Chiral XY chain with a biquadratic coupling in the potential 0.2(1 − cos 2x) + 0.2(1 − cos 3x)

An infinite classical chain has planar spins at angles xᵢ, and H = Σ [W(xᵢ₊₁ − xᵢ) + V(xᵢ)], with W(d) = 1 − cos(d − a) + 0.5(1 − cos 2d) and V(x) = 0.2(1 − cos 2x) + 0.2(1 − cos 3x). Bound the least energy per site, E₀, over all configurations and mean twists, for a = 50°, 60°, 95°, 105°, 150° and 155°.

Bounds are rounded outwards (lower ones down, upper ones up) after allowing for numerical error, so even a round value can move by one in the last place. Gaps come from the printed bounds.

Give the link from x to y the energy W(y − x) + (V(x) + V(y))/2 + u(y) − u(x). For any bounded u the last two terms telescope, so the cheapest link bounds E₀ from below. The symmetry (x, y) → (−y, −x) allows an odd u, so take u = Σ bₘ sin mx, with m = 1 to n. A linear program chooses the bₘ, and interval arithmetic on a refined grid, with a bound on the curvature between its points, proves each minimum. By periodicity only |y − x − a| ≤ π matters.

For a = 50°, the trial state, from a search of periodic ones, has every x = 0°. It gives E₀ ≤ 0.35722, while states with mean steps of 51.4° and 60° lie 121% and 135% higher (such comparisons use unrounded energies, and omit rivals with periods over 7 sites, which can lie closer or slightly lower). With u = 0 a cheapest link runs from about −7° to 7°, and changes sin x by 0.24, which a chain cannot do on average. Percentages are relative to the upper bound.

n | bₘ | lower bound | gap
0 | – | 0.2685 | 25%
1 | 0.6 | 0.35303 | 1.2%
2 | 0.64, 0.06 | 0.35720 | 0.0056%

For a = 60°, the trial state has every x = 0°. It gives E₀ ≤ 0.50001, while states with mean steps of 51.4° and 60° lie 63% and 70% higher. With u = 0 a cheapest link runs from about −8° to 8°, and changes sin x by 0.28.

n | bₘ | lower bound | gap
0 | – | 0.381 | 24%
1 | 0.49 | 0.4776 | 4.5%
2 | 0.43, 0.21 | 0.49995 | 0.012%

For a = 95°, the trial state takes x = 0°, 19.8°, 184.8°, 347.5°, 372.5°, 535.2°, 700.2° and repeats 720° further on, a mean step of 102.9°. It gives E₀ ≤ 0.94635, while states with mean steps of 90° and 120° lie 0.17% and 0.21% higher. With u = 0 a cheapest link runs from about −144° to 4°, and changes sin x by 0.66.

n | bₘ | lower bound | gap
0 | – | 0.820 | 13%
1 | 0.11 | 0.8788 | 7.1%
2 | 0.076, −0.037 | 0.8953 | 5.4%
3 | −0.053, −0.056, 0.096 | 0.9362 | 1.1%
5 | not listed | 0.94245 | 0.41%
8 | not listed | 0.94333 | 0.32%

For a = 105°, the trial state takes x = 24.4°, 195°, 360°, 525°, 695.6°, 841.1°, 958.9° and repeats 1080° further on, a mean step of 154.3°. It gives E₀ ≤ 0.86198, while states with mean steps of 144° and 120° lie 0.33% and 4.1% higher. With u = 0 a cheapest link runs from about −147° to 5°, and changes sin x by 0.63. A step is skipped if the linear program's unrounded optimum gains under 0.1% on the step before.

n | bₘ | lower bound | gap
0 | – | 0.686 | 20%
1 | 0.117 | 0.743 | 14%
2 | 0.009, −0.134 | 0.7816 | 9.3%
3 | −0.0372, −0.1698, 0.0657 | 0.85247 | 1.1%
5 | not listed | 0.86011 | 0.22%
8 | – | gains under 0.1% | –

For a = 150°, the trial state takes x = 0°, 180° and repeats 360° further on, a mean step of 180°. It gives E₀ ≤ 0.33398, while states with mean steps of 154.3° and 144° lie 58% and 82% higher. With u = 0 a cheapest link runs from about −162° to 6°, and changes sin x by 0.41.

n | bₘ | lower bound | gap
0 | – | 0.2769 | 17%
1 | 0.07 | 0.2932 | 12%
2 | 0, −0.25 | 0.33397 | 0.0030%

For a = 155°, the trial state takes x = 0°, 180° and repeats 360° further on, a mean step of 180°. It gives E₀ ≤ 0.29370, while states with mean steps of 154.3° and 144° lie 79% and 102% higher. With u = 0 a cheapest link runs from about −164° to 5°, and changes sin x by 0.36.

n | bₘ | lower bound | gap
0 | – | 0.2530 | 14%
1 | 0.06 | 0.2649 | 9.8%
2 | 0, −0.21 | 0.29369 | 0.0034%

The lower bounds took 5 s.